Barta bounds for the 4fφ level of MgH¹²⁺ at R = 2

An electron in ℝ³ has H = −½Δ − 12/r_A − 1/r_B in atomic units, with A and B fixed 2 apart. With ξ = (r_A+r_B)/2 and η = (r_B−r_A)/2, 4fφ is ρ³e^(3iφ)f(ξ)g(η), in cylindrical ρ and φ, where f has no node and g has no node. We enclose its energy E without any integral.

Bounds are rounded outwards (lower ones down, upper ones up). Gaps come from the printed bounds.

The atomic ψ = ρ³e^(3iφ)exp(−3r_A) has Hψ/ψ = −9/2 − 1/r_B, which has no floor. With both cusps, ρ³e^(3iφ)exp(−3r_A − (1/4)r_B) has Hψ/ψ = −145/32 − (3/4)cos θ, where AB subtends θ at the electron, so −169/32 ≤ E ≤ −121/32.

For E = −(1/2)p², 2r_Ar_B(H−E) acts on fg as the sum of
X = −(ξ²−1)∂² − 8ξ∂ + p²(ξ²−1) − 26ξ and Y = −(1−η²)∂² + 8η∂ + p²(1−η²) − 22η.
X's lowest eigenvalue α and Y's lowest β grow with p and cancel at 4fφ, so α + β ≥ 0 at some p proves E ≥ −(1/2)p². By Barta's inequality they lie within the ranges of Xf/f and Yg/g for positive trial functions.

From below, take p = 3.15, t = (ξ−1)/(ξ+1) in [0,1), and f = (ξ+1)^(0.13) e^(−3.15ξ)h(t). Then Xf/f has the term (6.3×4.13 − 26)ξ ≥ 0.019, and the rest is −1.339 − 0.4069t − [t(1−t)²h″ + (4 − 14.34t − 2.26t²)h′]/h. Put h = exp(∫v dt) with v = 0.03. That makes the rest
−1.459 + 0.0224t + 0.0696t² − 0.0009t³,
which runs from −1.4590 at t = 0 to −1.3679 at 1. Adding the ξ term's 0.019, α ≥ −1.440.
Put g = exp(∫v dη) with v = 2.78 + 0.23η. Then Yg/g = 9.9225 − 22η − 9.9225η² − (1−η²)(7.9584 + 1.2788η + 0.0529η²) + 8η(2.78 + 0.23η)
= 1.9641 − 1.0388η − 0.177η² + 1.2788η³ + 0.0529η⁴,
whose turning and end values are 1.6000 at η = −1, 2.2833 at −0.48, 1.5566 at 0.56 and 2.0800 at 1. So β ≥ 1.556, α + β ≥ 0.116, and E ≥ −(1/2)(3.15)² ≥ −4.962. Here and below, coefficients are shown rounded, but each step and value uses the exact ones.

From above, take p = 3.13, and f = (ξ+1)^(0.15) e^(−3.13ξ)h(t). Then Xf/f has the term (6.26×4.15 − 26)ξ ≤ −0.021, and the rest is −1.539 − 0.4725t − [t(1−t)²h″ + (4 − 14.22t − 2.3t²)h′]/h. Put h = exp(∫v dt) with v = 0.03. That makes the rest
−1.659 − 0.0468t + 0.0708t² − 0.0009t³,
whose turning and end values are −1.6590 at t = 0, −1.6668 at 0.33 and −1.6359 at 1. Adding the ξ term's −0.021, α ≤ −1.656.
Put g = exp(∫v dη) with v = 2.87 + 0.08η. Then Yg/g = 9.7969 − 22η − 9.7969η² − (1−η²)(8.3169 + 0.4592η + 0.0064η²) + 8η(2.87 + 0.08η)
= 1.48 + 0.5008η − 0.8464η² + 0.4592η³ + 0.0064η⁴,
whose turning and end values are −0.3200 at η = −1, 1.5766 at 0.51, 1.5749 at 0.70 and 1.6000 at 1. So β ≤ 1.600, α + β ≤ −0.056, and E ≤ −(1/2)(3.13)² ≤ −4.898.

At p = 3.15, α's floor −1.440 becomes −1.73 without the coefficient 0.03. At p = 3.15, β's floor 1.556 becomes −20.16 without the coefficient 2.78 and −0.24 without the coefficient 0.23. Without (ξ+1)^(0.13), Xf/f would fall like −0.8ξ and give no bound.

Tuning p and the polynomials in the two exponents, of the listed degrees in t and η, gives these bounds on E. It starts from a fit to the finite-difference results below. The slack is how far the floors lie under α and β at the true p.
degrees | lower | upper | gap/(−E) | slack under α, β | time
0, 0 | −13.8 | −1.8 | 244% | 0.3, 24 | 4 ms
0, 1 | −5.29 | −4.88 | 8.3% | 0.3, 2 | 40 ms
1, 2 | −4.937 | −4.917 | 0.41% | 0.0006, 0.09 | 80 ms
1, 3 | −4.9243 | −4.9193 | 0.10% | 0.0006, 0.02 | 80 ms
2, 4 | −4.92180 | −4.92154 | 0.0053% | 4×10⁻⁵, 0.001 | 90 ms
3, 6 | −4.9215992 | −4.9215953 | 7.9×10⁻⁵% | <10⁻⁶, 1×10⁻⁵ | 0.2 s

Finite differences, uncertified, give E ≈ −4.92160 and α = −β ≈ −1.596. At degree 2, the best Yg/g touches its floor at −1.00 (weight 0.05) and 0.56 (weight 0.95), the weights being the Lagrange multipliers of the search for the highest floor. As a distribution these have ⟨η⟩ = 0.48 and ⟨η²⟩ = 0.35, against the true 0.50 and 0.31.